Effective mass along ∇x from the ground state's density, in a base-centred orthorhombic lattice with space group Cmcm

In the infinite continuum, H = −∇² + (∇²√ρ)/√ρ has ground state √ρ, where

ρ = 1 − 0.4 C₁ − 0.4 C₂
C₁ = cos x sin y sin z
C₂ = sin 2y sin z

The coordinates are the phases of the reciprocal basis vectors, in which ∇² = ∂x² + 1.5∂y² + 2∂z². For small k along ∇x the lowest band is φ|k|². Bound φ = m/m*, which is also a mean-field condensate's superfluid fraction at this density.

Bounds are rounded outwards (lower ones down, upper ones up). Percentages come from the printed numbers.

For periodic u, the state √ρ exp(iκ(x + u)) has energy κ²J, where J = ⟨ρ|∇(x + u)|²⟩ is a mean over the cell. The best u is exact to order κ², so φ = min J. Subdividing the cell proves 0.29 ≤ ρ ≤ 1.71, so φ ≥ 0.29. By Cauchy–Schwarz, any conserved current also gives a lower bound. A uniform one gives φ ≥ 1/⟨1/ρ⟩ ≥ 0.92, and straight streamlines (Leggett) the mean of each line's harmonic mean, φ ≥ 0.97. At fixed x, ρ averages to 1, so no u(x) improves on φ ≤ 1.

Any u has a residual r = ∇·ρ∇(x + u), and correcting it would lower J by exactly ⟨r (−∇·ρ∇)⁻¹ r⟩. Replacing ρ there by its extremes puts the minimum between J − R/0.29 and J − R/1.71, where R = ⟨r (−∇²)⁻¹ r⟩. These nine waves are needed, with −∇²f = tf:

wave | t | mean square
f₁ = sin x sin y sin z | 4.5 | 1/8
f₂ = sin x cos y | 2.5 | 1/4
f₃ = sin 2x | 4 | 1/2
f₄ = sin 2x cos 2y | 10 | 1/4
f₅ = sin x cos y cos 2z | 10.5 | 1/8
f₆ = sin 2x cos 2z | 12 | 1/4
f₇ = sin x cos 3y | 14.5 | 1/4
f₈ = sin 2x cos 2y cos 2z | 18 | 1/8
f₉ = sin x cos 3y cos 2z | 22.5 | 1/8

∇x·∇C₁ = −f₁ and ∇x·∇C₂ = 0. So u = 0 has r = 0.4 f₁ and R = 0.4²×(1/8)/4.5 ≈ 0.004444, giving 0.9846 ≤ φ ≤ 0.9975. Next vary u in f₁.

−∇·(C₁∇f₁) = (1/4) f₃ − (5/8) f₄ − (3/4) f₆ + (9/8) f₈
−∇·(C₂∇f₁) = −(1/8) f₂ − (7/8) f₅ − (11/8) f₇ + (19/8) f₉

With coefficient c₁, J = 1 − 0.1 c₁ + 0.5625 c₁². Near its minimum, u = 0.089 f₁ has J ≈ 0.995556 and
r = −0.0005 f₁ − 0.00445 f₂ + 0.0089 f₃ − 0.02225 f₄ − 0.03115 f₅ − 0.0267 f₆ − 0.04895 f₇ + 0.04005 f₈ + 0.08455 f₉.
Then R ≈ 0.000143 (its largest parts being 29% from f₇, 28% from f₉ and 10% from f₆), so 0.99506 ≤ φ ≤ 0.99548. The best u has the symmetry of ∇x·∇ρ, and all such waves up to a cutoff give:

symmetrized waves in u | J ≤ | φ ≥ | φ ≤ | width/(1 − φ) | time
3 with t ≤ 4.5 | 0.99555 | 0.99509 | 0.99547 | 8.3% | 5 ms
8 with t ≤ 12 | 0.99551 | 0.99516 | 0.99545 | 6.3% | 0.8 ms
18 with t ≤ 22.5 | 0.995404 | 0.995378 | 0.995400 | 0.48% | 0.9 ms
42 with t ≤ 40.5 | 0.9953965 | 0.9953914 | 0.9953957 | 0.093% | 5 ms
94 with t ≤ 70.5 | 0.99539484 | 0.99539419 | 0.99539473 | 0.012% | 2 ms
207 with t ≤ 120.5 | 0.99539462 | 0.99539457 | 0.99539461 | 0.00087% | 8 ms

So 1.00462669 ≤ m*/m ≤ 1.00462674. Second order in ρ − 1 gives 1 − 0.004444, which is provably too high, by about 3.5% of 1 − φ. Along ∇y, φ lies in [0.96105, 0.96106], so that direction is heavier. Along ∇z, φ lies in [0.98027, 0.98028], so that direction is heavier.

Changing the modulation gives:

ρ | second order | certified φ
1 − 0.2 C₁ − 0.2 C₂ | 0.99889 | [0.99887, 0.99888]
1 − 0.4 C₂ | 1 | 1
1 − 0.4 C₁ | 0.99556 | [0.99550, 0.99551]